Two proposed lower bounds for masses 3/2, 1 and ∞ and charges −1, −1/2 and 2

In the 3D continuum (ħ = 1), three particles with masses 3/2, 1 and ∞ and charges −1, −1/2 and 2 have
H = p₁²/3 + p₂²/2 + 1/(2r₁₂) − 2/r₁₃ − 1/r₂₃.
E is the bottom of the spectrum, with particle 3 fixed.
Test these claims.
(a) The state exp(−3r₁₃ − r₂₃) minimizes the rest of H, and any change to it costs energy, so adding its repulsion gives E ≥ −7/2 + (1/2)·57/64.
(b) In exp(−3r₁₃ − r₂₃), H has a mean of −3.05469 and a variance of 0.1573. Free particles have energy 0, so by Temple's inequality E ≥ −3.05469 − 0.1573/3.05469.

Final and intermediate bounds are rounded outwards (lower ones down, upper ones up) unless marked otherwise, with their coefficients rounded in the safe direction and a claim's variance up. The gap comes from the printed bounds.

1. A trial state. Any state's mean energy bounds E from above. Put r₁₂ = x + y, r₁₃ = x + z, r₂₃ = y + z, with volume r₁₂r₁₃r₂₃ dx dy dz. For the weight exp(−αx − βy − γz), let Π = αβγ. In units of 1/Π³, the overlap (the integral of 1) is 2(α + β + γ)(αβ + αγ + βγ) − 4Π, and the integral of 1/r₁₂ is 2α²β² + (α + β + γ)Π. By parts, ψ = e^(−F) has ⟨p²⟩ = ⟨∇²F⟩/2. Take ψ = exp(−11r₁₃/2 − r₂₃).
ψ² has (α, β, γ) = (11, 2, 13), Π = 286 and overlap 2·26·191 − 4·286 = 8788. 1/r₁₂ gives 2·22² + 7436 = 8404, 1/r₁₃ gives 2·143² + 7436 = 48334 and 1/r₂₃ gives 2·26² + 7436 = 8788.
Then p₁² gives (11/2)·48334 = 265837 and p₂² gives 8788. The kinetic energy is (1/3)·265837 + (1/2)·8788 = 279019/3 and the net attraction is −(1/2)·8404 + 2·48334 + 8788 = 101254.
Multiplying the exponents by λ gives ⟨H⟩ ≤ 10.5834λ² − 11.5218λ. At λ ≈ 0.5443, E ≤ −11.5218²/(4·10.5834) ≤ −3.1358.

2. A bound that holds. Without 1/(2r₁₂) the ground state is exp(−3r₁₃ − r₂₃), at −3 − 1/2 = −7/2, and the next level is 3/8 higher. The bare ground state has ⟨r₁₂⟩ = 3/6 + 3/2 − (3·3² + 7·3 + 3·1²)/(2·4³) = 205/128, so by Cauchy–Schwarz 1/(2r₁₂) is at least (1/2)/(205/128) times its projector. That lifts this one state and leaves the next level where it is.
E ≥ −7/2 + min((1/2)/(205/128), 3/8) = −1307/410 ≥ −3.1879.

3. The claims.
(a) comes to −3.0547 (rounded down), and is false: the trial state lies at least 0.0811 below it. A small change costs only at second order, and lowers the repulsion at first order. First-order perturbation theory is an upper bound.
(b) comes to −3.1062 (rounded down), and is false: the trial state lies at least 0.0296 below it. Temple needs the rest of the spectrum to lie above 0, but a continuum already starts at −3.

Result: −3.1879 ≤ E ≤ −3.1358. The gap is 1.7% of the trial state's total binding, 3.1358.